Rydberg blockade on a king's graph with vacancies (43 atoms), at detuning Δ = 0

43 atoms sit on a square grid of spacing 1 (dots are empty):
  1  2  3  .  4  5  6
  7  8  9  . 10 11  .
 12 13 14 15 16 17 18
 19 20 21 22 23 24 25
  . 26 27 28 29 30 31
 32 33  . 34 35 36  .
 37 38 39 40 41 42 43
A radius of 1.6 blockades 121 pairs. No such pair may be doubly excited. In units of half the Rabi frequency, H = −Σ σˣᵢ − Δk on the allowed configurations, where k counts excited atoms and Δ = 0. Bound the lowest energy E₀.

Bounds, including those on Hψ/ψ, ⟨k⟩ and the cliques' levels, are rounded outwards (lower ones down, upper ones up). Widths come from the printed bounds.

Keeping the blockade only inside the cliques {1,2,7,8}, {3}, {4,5,10,11}, {6}, {9,14,15}, {12,13,19}, {16}, {17,18,24,25}, {20,21,26,27}, {22,23,28,29}, {30,31}, {32,33,37,38}, {34,39,40}, {35,36,41,42}, {43} enlarges the space, which can only lower the energy. Each clique is then a superatom whose drive grows as √size, with lowest level −√4 = −2, −√3 > −1.733, −√2 > −1.415 and −√1 = −1, so E₀ ≥ −7×2 − 3×1.733 − 1.415 − 4×1 = −24.614. Keeping it inside the larger parts {1…21} and {22…43}, with 3334 and 3432 states, certified diagonalization gives E₀ ≥ −10.292 − 10.146 = −20.438.

Off-diagonal elements are ≤ 0, so E₀ ≥ min Hψ/ψ for any ψ > 0 (Barta). The N(k) configurations with k excitations leave at most F(k) atoms free to be excited. Take ψ = 0.59ᵏ. Then Hψ/ψ (last column) is lowest for an excited set that leaves the most free:
k | N | F | −k/0.59 − 0.59F ≥
0 | 1 | 43 | −25.37
1 | 43 | 40 | −25.3
2 | 782 | 38 | −25.81
3 | 7913 | 35 | −25.74
4 | 49,358 | 32 | −25.66
5 | 198,965 | 29 | −25.59
6 | 529,724 | 26 | −25.51
7 | 938,781 | 23 | −25.44
8 | 1,107,676 | 20 | −25.36
9 | 867,865 | 16 | −24.7
10 | 450,130 | 14 | −25.21
11 | 153,276 | 10 | −24.55
12 | 33,486 | 8 | −25.06
13 | 4455 | 4 | −24.4
14 | 320 | 2 | −24.91
15 | 9 | 0 | −25.43
So this ψ gives E₀ ≥ −25.81. From above, ψ = 0.5ᵏ weights the rows by N×0.25ᵏ, mostly k = 1 (1.4%), k = 2 (6.3%), k = 3 (15.9%), k = 4 (24.8%), k = 5 (25.0%), k = 6 (16.6%), k = 7 (7.4%) and k = 8 (2.2%). The unrounded weights give ⟨k⟩ ≥ 4.583, so E₀ ≤ −(2/0.5)⟨k⟩ ≤ −18.33.

Now let ψ be any function of k. Barta gives E₀ ≥ −25.31 if every ratio r(k) = ψ(k+1)/ψ(k) has F(k)r(k) ≤ 25.31 − k/r(k−1). Rounding each down:
  r(0) = 25.31/43 → 0.5886
  r(1) = (25.31 − 1/0.5886)/40 → 0.5902
  r(2) = (25.31 − 2/0.5902)/38 → 0.5768
  r(3) = (25.31 − 3/0.5768)/35 → 0.5745
  then 0.5733, 0.572, 0.57, 0.5664, 0.5592, 0.5759, 0.5675, 0.5926, 0.6325, 1.1891, 6.7681
and finally 25.31 − 15/6.7681 ≈ 23 ≥ 0. This is a tridiagonal eigenproblem with squared off-diagonals (k+1)F(k) = 43, 80, 114, 140, 160, 174, 182, 184, 180, 160, 154, 120, 104, 56, 30. Rayleigh's upper bound replaces F(k) by its mean (k+1)N(k+1)/N(k), giving 43, 72.7, 91.1, 99.8, 101, 95.8, 86.8, 75.5, 63.5, 51.9, 41.2, 31.5, 22.5, 14.1, 6.33.

Barta's and Rayleigh's bounds, each optimized separately, with parameters counted after symmetry and widths relative to the 18.36 that driving provably gains:
  ψ(k), from the two tridiagonal eigenvalues (15 parameters): [−25.31, −18.36], 38%
The larger parts do better from below, and narrow that to [−20.438, −18.36], 11%.

Elsewhere ψ(k) gives [−9.38, −8.25] at Δ = −4, [−43.53, −33.73] at Δ = 2 and [−301.50, −300.31] at Δ = 20. For large Δ the ends approach −15Δ − 30/Δ and −15Δ − 6.33/Δ.